Three spinless fermions in a double well, in one dimension

Three spinless fermions (ħ = m = 1) move in the continuum on the whole line, in the potential v(x) = −4/cosh²(x + 1) − 5/cosh²(x − 1). They have the Gaussian repulsion w(r) = exp(−4r²). E is the lowest level, and E′ the second level.

Bounds, including those on v, orbital energies and Onsager's cost, are rounded outwards (lower ones down, upper ones up). Gaps come from the printed numbers.

Cutting the line at ±20 with Neumann conditions can only lower E, and v ≥ −0.001 outside. With one, two or three particles out there, their repulsion dropped and the rest bounded as below, the energy is at least −7.452 − 0.001 = −7.453, −4.196 − 2 × 0.001 = −4.198 or −3 × 0.001 = −0.003. So a lower bound for |x| < 20 holds on the whole line, up to −7.453.

Inside the cuts, orbitals 1 to 5 have energies of at least −4.196, −3.281, −1.920, −0.813, −0.093. Dropping w gives E ≥ −4.196 − 3.281 − 1.920 = −9.397.

Onsager: w is positive definite, so the three particles with countercharges 0.6 and 0.7 at −1 and 1 have energy ≥ 0, self-terms included. In place of their repulsion, v gains 0.6w(|x + 1|) + 0.7w(|x − 1|), at a cost of ½(3 + 0.6² + 0.7²)w(0) + 0.42w(2) ≤ 1.926. The new levels inside the cuts give E ≥ −3.842 − 2.913 − 1.734 − 1.926 = −10.415, worse than dropping w.

A preliminary trial state gives E ≤ −9.25. Bazley's inequality w ≥ P[P(w + c)⁻¹P]⁻¹P − c holds for any projection P and shift c > 0. If P keeps the orbital products with energy under the cutoff −9.25 + 3c, all others stay at or above −9.25, and a finite matrix gives the bound. Projected singly, the pairs in the orbitals (1,2,3), even or odd under exchange, would trade means for harmonic means:
pair | number | ⟨w⟩ | 1/⟨1/(w + 0.5)⟩ − 0.5
(1,2) odd | 1 | 0.149 − 0.122 ≈ 0.027 | 0.017
(1,3) odd | 1 | 0.180 − 0.122 ≈ 0.058 | 0.037
(2,3) odd | 1 | 0.164 − 0.109 ≈ 0.055 | 0.034
First order is about −9.397 + 0.027 + 0.058 + 0.055 ≈ −9.257. The cutoff −7.75 keeps two states and gives −9.306. The best trial state's main configurations in the first eight orbitals have these uncertified weights.
orbitals | energy | in that matrix's lowest state | in the best trial state
(1,2,3) | −4.196 − 3.281 − 1.920 = −9.397 | 1.0000 | 0.9987
(1,3,4) | −4.196 − 1.920 − 0.813 = −6.929 | left out | 0.0004
(1,2,5) | −4.196 − 3.281 − 0.093 = −7.570 | left out | 0.0003
all others | – | under 0.0005 | 0.0006

Rayleigh–Ritz with walls at ±20 gives upper bounds, and gaps are relative to w's effect, 0.136.
c | cutoff | Neumann states | lower | upper | gap | time
0.5 | −7.75 | 2 | −9.306 | −9.256 | 37% | 50 ms
1 | −6.25 | 22 | −9.287 | −9.258 | 21% | 70 ms
1.5 | −4.75 | 73 | −9.278 | −9.259 | 14% | 0.14 s
2 | −3.25 | 244 | −9.273 | −9.259 | 10% | 0.35 s
3 | −0.25 | 1257 | −9.2677 | −9.2606 | 5.2% | 1.9 s
At the fixed cutoff −3.25, c = 0.1 gives −9.331, c = 1 gives −9.282, c = 2 gives −9.273 and c = 2.2 gives only the omitted states' −3.25 − 3 × 2.2 = −9.85. Altogether −9.2677 ≤ E ≤ −9.2606.

The same method encloses the other states.
state | bound without w (inside the cuts) | main orbitals and weight | lower | upper | minus E
second level | −8.290 | (1,2,4), over 99% | −8.191 | −8.179 | [1.0696, 1.0887]
third level | −7.570 | (1,2,5), 99% | −7.5180 | −7.5129 | [1.7426, 1.7548]

Other repulsions give:
w | E | E′ − E
0.1 exp(−4r²) | [−9.38216, −9.38199] | [1.10441, 1.10473]
0.25 exp(−4r²) | [−9.36227, −9.36128] | [1.09979, 1.10158]
0.5 exp(−4r²) | [−9.3308, −9.3270] | [1.0908, 1.0976]
1.5 exp(−4r²) | [−9.221, −9.194] | [1.045, 1.093]